9 repelling beads joined by 12 springs into two beads bridged by strands of 1, 2, 2, 3 and 4 springs

Classical beads a to i move in three dimensions. Each of the springs ab, ac, bc, bd, bf, bi, cd, ce, cg, ef, gh, hi has the energy r²/2, and each of the 36 pairs of beads adds 1/r³, r being their distance. Springs can cross. Enclose the lowest energy E₀.

Bounds are rounded outwards (lower ones down, upper ones up), the best c down, and energies in other dimensions up. Unless stated otherwise, gaps come from the printed bounds.

For any w > 0, 1/r³ ≥ m(w) − wr²/2 with m = (5/2)(w/3)^(3/5), and equality at w = 3/r⁵. Giving each pair a weight w leaves Σ m(w) plus a quadratic form in the positions, with the matrix Ω = L − L(w), where L is the springs' graph Laplacian and L(w) that of the weights. So Ω ⪰ 0 proves E₀ ≥ Σ m(w).

Equal weights. The degrees are 2, 5, 5, 2, 2, 2, 2, 2, 2, and det(λ − L) = λ(λ − 2)(λ³ − 11λ² + 34λ − 31)(λ⁴ − 11λ³ + 38λ² − 47λ + 18). Its lowest nonzero root, 0.7228, must cover the eigenvalue 9w of L(w), so w = 0.08031 (rounded down) and E₀ ≥ 10.25.

Paths. There are 12, 18, 6 pairs at graph distances D = 1, 2, 3. Try w = c/D⁵. By Cauchy–Schwarz a pair's r² is at most D times the sum of r² along a shortest path, so it loads each spring there by c/D⁴, shared equally among such paths. The loads, divided by c, are
bi cg: 1 + 5/16 + 3/81 = 1.3495
bf ce: 1 + 4/16 + 2/81 = 1.2747
bc: 1 + 3/16 + 1/81 = 1.1998
ab ac bd cd: 1 + (5/2)/16 + (1/2)/81 = 1.1624
gh hi: 1 + 2/16 + 2/81 = 1.1497
ef: 1 + 1/16 + 1/81 = 1.0748
Loads up to 1 keep Ω ⪰ 0, so c ≈ 0.7410. The unrounded c gives m ≈ 1.0803, 0.1350, 0.0400 and E₀ ≥ 15.63. Testing Ω directly allows c = 0.8296, for 16.73.

Free weights. E is convex in the Gram matrix of the beads, so its minimum in 8 dimensions is easy to find, and its unrounded distances give the best w, here rounded down.
pairs | D | r | w | m | r in 3D
ab ac bd cd | 1 | 1.323 | 0.74 | 1.0795 | 1.32
bc | 1 | 1.278 | 0.881 | 1.1985 | 1.28
bf ce | 1 | 1.375 | 0.61 | 0.9613 | 1.39
bi cg | 1 | 1.390 | 0.577 | 0.9298 | 1.40
ef | 1 | 1.303 | 0.8 | 1.1312 | 1.31
gh hi | 1 | 1.316 | 0.759 | 1.0960 | 1.32
ad | 2 | 1.870 | 0.131 | 0.3820 | 2.31
ae af de df | 2 | 2.143 | 0.0663 | 0.2538 | 1.94
ag ai dg di | 2 | 2.254 | 0.0515 | 0.2181 | 2.04
be cf | 2 | 1.885 | 0.125 | 0.3714 | 1.90
bg ci | 2 | 2.142 | 0.0664 | 0.2541 | 2.16
bh ch | 2 | 2.232 | 0.0541 | 0.2247 | 2.23
eg fi | 2 | 2.387 | 0.0386 | 0.1835 | 2.75
gi | 2 | 2.079 | 0.0772 | 0.2781 | 2.11
ah dh | 3 | 2.710 | 0.0205 | 0.1255 | 2.41
eh fh | 3 | 3.147 | 0.00971 | 0.0802 | 3.59
ei fg | 3 | 2.899 | 0.0146 | 0.1024 | 3.22
Ω has the diagonal 0.133, 1.207, 1.207, 0.133, 0.269, 0.269, 0.364, 0.313, 0.364, and exact elimination finds only the positive pivots 0.133, 0.698, 0.133, 0.003, 0.136, 0.005, 0.004, 0.004. So E₀ ≥ 17.85. Weights of 14 digits (<0.01 s) give 17.86, and with the best of 150 descents in 3D,
17.86 ≤ E₀ ≤ 18.03.

Relative to the upper bound, the gap is 43% with equal weights, 13% with paths, 7.2% with the best c and 0.94% with free weights. The relaxed optimum spans 4 dimensions (numerically), with Σx² = 8.98, 3.82, 2.88, 1.75 along its principal axes. The trial has Σx² = 11.5, 3.90, 2.68. Of the gap, from unrounded values, 0.1% is the quadratic form Ω, and the tangents lose 99.9%, led by the rows of ad (31.7%), ae (20.8%) and ag (16.6%). The best energies found in 1D (34.16) and in 2D (20.26) obey the same bound.